Spin-3/2 Ising model on the stuffed kagome lattice, with J₁, J₁′ and D

The infinite stuffed kagome lattice consists of the integer points (x, y), of type A where x and y are both even and B elsewhere, with metric R² = x² + xy + y². Each site has a doubled spin S = ±1 or ±3, and H = Σ J SᵢSⱼ + Σ D Sᵢ², counting each pair once, with couplings labelled by symmetry class.

class | R² | example | pairs per site
1 | 1 | (0,0) to (1,0), A–B | 3/2
1′ | 1 | (1,0) to (0,1), B–B | 3/2

Bound the ground-state energy per site, E₀, for (J₁, J₁′, D) = (−8, 5, 9), (−5, 5, 2), (3, 2, 3) and (20, 7, 14).

With spatial averages Q = ⟨S²⟩ and C = ⟨SᵢSⱼ⟩, the energy per site is E = (3/2)J₁C₁ + (3/2)J₁′C₁′ + (1/4)DQ_A + (3/4)DQ_B. An inequality that holds in every state of a small cluster can be averaged over all the cluster's symmetry images. That makes it a linear constraint on these moments in any configuration, periodic or not. Below, a, b, c, … are the values on a cluster's sites, in order, and brackets give the classes of their pairs. Each step adds a constraint that the last optimum violates, and minimizes E again. The steps were picked from a wider search, with the final certificate known.

For (−8, 5, 9), E = (9/4)Q_A + (27/4)Q_B − 12C₁ + (15/2)C₁′. Term by term, E ≥ −333/2 at the moments (Q_A, Q_B, C₁, C₁′) = (1, 1, 9, −9).
On the pair a (0,0), b (1,0) [types AB; in class 1], L₁ = ⟨(a−b)²⟩ = Q_A + Q_B − 2C₁ ≥ 0. It was −16 at the last optimum; now linear programming gives E ≥ −201/2 at (9, 1, 5, −9).
On (1,0), (0,1) [types BB; in class 1′], ⟨(a+b)²⟩ = 2Q_B + 2C₁′, so L₂ = Q_B + C₁′ ≥ 0. It was −8; now E ≥ −189/2 at (9, 9, 9, −9).
On the equilateral triangle a (0,0), b (1,0), c (0,1) [types ABB; ab, ac in class 1; bc in 1′], ⟨(b+c−a)²⟩ = Q_A + 2Q_B − 4C₁ + 2C₁′ ≥ 1, as the sum is odd, so L₃ = −1 + Q_A + 2Q_B − 4C₁ + 2C₁′ ≥ 0. It was −28; now E ≥ −21/2 at (9, 9, 2, −9).
On (1,0), (0,1), (1,1) [types BBB; all pairs in class 1′], (a+b+c)² ≥ 1 gives L₄ = −1 + 3Q_B + 6C₁′ ≥ 0. It was −28; now E ≥ −7/2 at (9, 1, 7/3, −1/3).
The certificate is E + 7/2 = 3L₃ + (1/4)L₄ + (3/4)(9 − Q_A), in which no term is negative. From above, a search of periodic cells suggests S = −3 at (0,0); S = +3 at (2,0), (3,0), (1,1), (0,2), (0,3); otherwise S = −1, with periods (2,2), (−2,4) (12-site √3×√3 cell). Per cell SᵢSⱼ sums to 54 over 18 and −30 over 18 pairs, and the moments are (9, 11/3, 3, −5/3), so E₀ = −7/2.
Relative to the ordering energy (a uniformly random configuration’s energy minus this one’s), 45 + 7/2 = 97/2, the gap went 336%, 200%, 188%, 14%, 0, and dropping one constraint reopens it to 115% (L₃) or 14% (L₄). The simpler choice of S = −1 at (1,0); otherwise S = −3, with periods (2,0), (0,2) (4-site cell) has moments (9, 19/3, 7, 5), so the certificate's nonzero terms are L₃ = 8/3 and L₄ = 48, and it lies 3·(8/3) + (1/4)·48 = 20 above the lower bound.

For (−5, 5, 2), E = (1/2)Q_A + (3/2)Q_B − (15/2)C₁ + (15/2)C₁′. With L₁ to L₄, E ≥ −47 at (9, 9, 13/3, −13/3).
On the sites of L₃, −ab − ac + bc ≥ −9 in all 4³ states, so L₅ = 9 − 2C₁ + C₁′ ≥ 0. It was −4; now E ≥ −36 at (1, 9, 7/3, −13/3).
On the sites of L₄, ab + ac + bc ≥ −9 in all 4³ states, so L₆ = 3 + C₁′ ≥ 0. It was −4/3; now E ≥ −97/3 at (19/3, 19/3, 3, −3).
The certificate is E + 97/3 = (1/2)L₃ + (1/6)L₄ + (11/4)L₅ + (11/4)L₆. Take S = +1 at (0,0); S = −1 at (3,0), (1,1), (0,3); S = −3 at (0,1), (3,1), (0,2), (1,2); otherwise S = +3, with periods (2,2), (−2,4) (12-site √3×√3 cell). Per cell SᵢSⱼ sums to 54 over 18 and −54 over 18 pairs, which matches the optimum, so E₀ = −97/3.
Relative to the ordering energy, 10 + 97/3 = 127/3, the gap went 35%, 8.7%, 0, and dropping one constraint reopens it to 6.3% (L₃), 1.6% (L₄), 23% (L₅) or 8.7% (L₆). For general couplings the multipliers are D/4 on L₃, D/12 on L₄, (−3J₁ − 2D)/4 on L₅ and (3J₁ + 6J₁′ − 2D)/4 on L₆. Varying J₁′ alone, the proof holds for J₁′ ≥ 19/6.

For (3, 2, 3), E = (3/4)Q_A + (9/4)Q_B + (9/2)C₁ + 3C₁′. With L₁ to L₆, E ≥ −77/2 at (1, 1, −9, −1/3).
On the sites of L₁, L₇ = ⟨(a+b)²⟩ = Q_A + Q_B + 2C₁ ≥ 0. It was −16; now E ≥ −45/2 at (9, 19/3, −23/3, −3).
On the sites of L₃, (a+b+c)² ≥ 1 gives L₈ = −1 + Q_A + 2Q_B + 4C₁ + 2C₁′ ≥ 0. It was −16; now E ≥ −9/2 at (9, 19/3, −11/3, −3).
On the sites of L₃, ab + ac + bc ≥ −9 in all 4³ states, so L₉ = 9 + 2C₁ + C₁′ ≥ 0. It was −4/3; now E ≥ −4 at (9, 5, −10/3, −7/3).
On a (0,0), b (1,0), c (2,0), d (0,1), e (1,1) [types ABABB], add these lines, whose means follow the arrows:
  5b² + 2(d² + e²) → 9Q_B
  4(ab + ad + bc + ce) → 16C₁
  7(bd + be) + de → 15C₁′
Over 4⁵ states the least sum is −40, so L₁₀ = 40 + 9Q_B + 16C₁ + 15C₁′ ≥ 0. It was −10/3; now E ≥ −83/22 at (257/33, 185/33, −35/11, −29/11).
On a (0,0), b (1,0), c (2,0), d (0,1), e (1,1), f (0,2) [types ABABBA], add:
  b² + d² + e² → 3Q_B
  2(ab + ad + bc + ce + df + ef) → 12C₁
  2(bd + be + de) → 6C₁′
Over 4⁶ states the least sum is −35, so L₁₁ = 35 + 3Q_B + 12C₁ + 6C₁′ ≥ 0. It was −24/11; now E ≥ −7/2 at (19/3, 19/3, −3, −3).
The certificate is E + 7/2 = (1/8)L₄ + (3/4)L₈ + (1/8)L₁₁. Take S = −1 at (3,0); S = +1 at (0,0), (1,1), (0,3); S = −3 at (2,0), (0,1), (3,1), (1,2); otherwise S = +3, with periods (2,2), (−2,4) (12-site √3×√3 cell). Per cell SᵢSⱼ sums to −54 over 18 and −54 over 18 pairs, which matches the optimum, so E₀ = −7/2.
Relative to the ordering energy, 15 + 7/2 = 37/2, the gap went 189%, 103%, 5.4%, 2.7%, 1.5%, 0, and dropping one constraint reopens it to 1.6% (L₄), 27% (L₈) or 1.5% (L₁₁). In this structure (0,0), (0,3), (1,1) and (1,4) and their periodic copies can each change at no cost, and no two share a term, so the residual entropy is at least (1/3) ln 2 per site.

For (20, 7, 14), E = (7/2)Q_A + (21/2)Q_B + 30C₁ + (21/2)C₁′. With L₁ to L₁₁, E ≥ −135/2 at (9, 11/3, −19/3, 5).
On the sites of L₃, (3a+2b+2c)² ≥ 1 gives L₁₂ = −1 + 9Q_A + 8Q_B + 24C₁ + 8C₁′ ≥ 0. It was −8/3; now E ≥ −129/2 at (9, 3, −6, 5).
On the sites of L₁, a² + 3b² + 4ab ≥ 0 in all 4² states, so L₁₃ = Q_A + 3Q_B + 4C₁ ≥ 0. It was −6; now E ≥ −2519/42 at (181/21, 19/3, −145/21, 101/21).
On the sites of L₁₀, add:
  4(a² + c²) → 8Q_A
  10b² + d² + e² → 12Q_B
  14(ab + bc) + 10(ad + ce) → 48C₁
  8(bd + be) + 2de → 18C₁′
Over 4⁵ states the least sum is −98, so L₁₄ = 49 + 4Q_A + 6Q_B + 24C₁ + 9C₁′ ≥ 0. It was −20/21; now E ≥ −119/2 at (17/2, 71/12, −105/16, 13/3).
The certificate is E + 119/2 = L₁₁ + (3/2)L₁₃ + (1/2)L₁₄. Take S = +3 at (0,0); S = −1 at (1,0); otherwise S = −3, with periods (2,0), (0,2) (4-site cell). Per cell SᵢSⱼ sums to −42 over 6 and 30 over 6 pairs, and the moments are (9, 19/3, −7, 5), so E₀ = −119/2.
Relative to the ordering energy, 70 + 119/2 = 259/2, the gap went 6.2%, 3.9%, 0.37%, 0, and dropping one constraint reopens it to 2.5% (L₁₁), 3.9% (L₁₃) or 0.37% (L₁₄).

The searches whose results were kept took 0.4 s.